Inner projections for two electrons on a sphere

Two electrons on the surface of a sphere in ℝ³ have H = −½(∇₁² + ∇₂²) + V, with V = 8/r along the chord r, for unit radius. For a radius of 8 bohr the energy is E/64 hartree. E is the lowest level of symmetry ¹S, whose states are functions of r alone.

Bounds are rounded outwards (lower ones down, upper ones up). Gaps come from the printed numbers.

Write the state as f(r) times the free state with orbital momenta 0 and 0. On f, H = K + V, and means ⟨…⟩ have the weight r on [0, 2]. Here Krᵏ = ¼k(k + 2) rᵏ − k² rᵏ⁻², so Kr = −1/r + (3/4)r and Kr² = −4 + 2r². Its levels are 0, 2, 6, 12, … ⟨Krᵏ⟩ = 0 and ⟨r⟩ = 4/3 give ⟨r⁻¹⟩ = 1, ⟨r²⟩ = 2, ⟨r³⟩ = 16/5, ⟨r⁴⟩ = 16/3 and ⟨r⁵⟩ = 64/7.

Schwarz's inequality gives V ≥ |g⟩⟨g|/⟨g²/V⟩ for any g. Choosing g = (K − ε)f makes this weaker repulsion solvable: it lifts as many of K's levels above ε as the quadratic form G = ⟨fg⟩ + ⟨g²/V⟩ has negative directions. Try f = 1 + 8r, with Kf = −8/r + 6r and 1/V = r/8:
⟨f²⟩ = ⟨1 + 16r + 64r²⟩ = 1 + 64/3 + 128 = 451/3
⟨f Kf⟩ = ⟨−8/r − 64 + 6r + 48r²⟩ = −8 − 64 + 8 + 96 = 32
⟨rf²⟩ = ⟨r + 16r² + 64r³⟩ = 4/3 + 32 + 1024/5 = 3572/15
⟨rf Kf⟩ = ⟨−8 − 64r + 6r² + 48r³⟩ = −8 − 256/3 + 12 + 768/5 = 1084/15
⟨r(Kf)²⟩ = ⟨64/r − 96r + 36r³⟩ = 64 − 128 + 576/5 = 256/5.
So G ≈ 38.400 − 168.40ε + 29.767ε², negative from 0.238 to 5.419. K's next level is 2, so this proves only E ≥ 2. This f has the exact cusp, so (K + V)f = 64 + 6r, with mean 5.65854 and variance 2.52. Temple's bound would need a mean below the free level 2.

At ε = 5.283, two levels must be lifted:
f = 1 + 0.38r − 0.59r²
g = −0.38/r − 2.923 − 1.72254r + 1.93697r²
⟨fg⟩ ≈ −1.400
⟨g²/V⟩ ≈ 0.5840;
f = 1 + 0.82r − 9.1r²
g = −0.82/r + 31.117 − 3.71706r + 29.8753r²
⟨fg⟩ ≈ ⟨−0.82/r + 30.4446 + 29.26088r − 256.3374r² + 58.32299r³ − 271.8652r⁴⟩ ≈ −1707.350
⟨g²/V⟩ ≈ ⟨0.08405/r − 6.378985 + 121.7955r − 35.04038r² + 234.1345r³ − 27.76207r⁴ + 111.5667r⁵⟩ ≈ 1707.223.
G ≈ [[−0.8160, 0.00643], [0.00643, −0.127]] is negative definite, so E ≥ 5.283. Bazley's projection on 1, 2, 4, 8 and 16 of K's eigenfunctions gives 2.000, 5.2832, 5.284848, 5.284872 and 5.284906.

Building f from the first n of 1, r, r², …, with Rayleigh–Ritz in the same, encloses E. Gaps are relative to V's shift of this level, about 5.28.
n | lower | upper | gap | time
2 | 5.22 | 5.50 | 5.3% | 10 ms
3 | 5.2833 | 5.2914 | 0.15% | 10 ms
4 | 5.284914 | 5.284956 | 0.00080% | 10 ms
6 | 5.28493674882 | 5.28493674891 | 1.7×10⁻⁹% | 20 ms
So 5.28493674882 ≤ E ≤ 5.28493674891.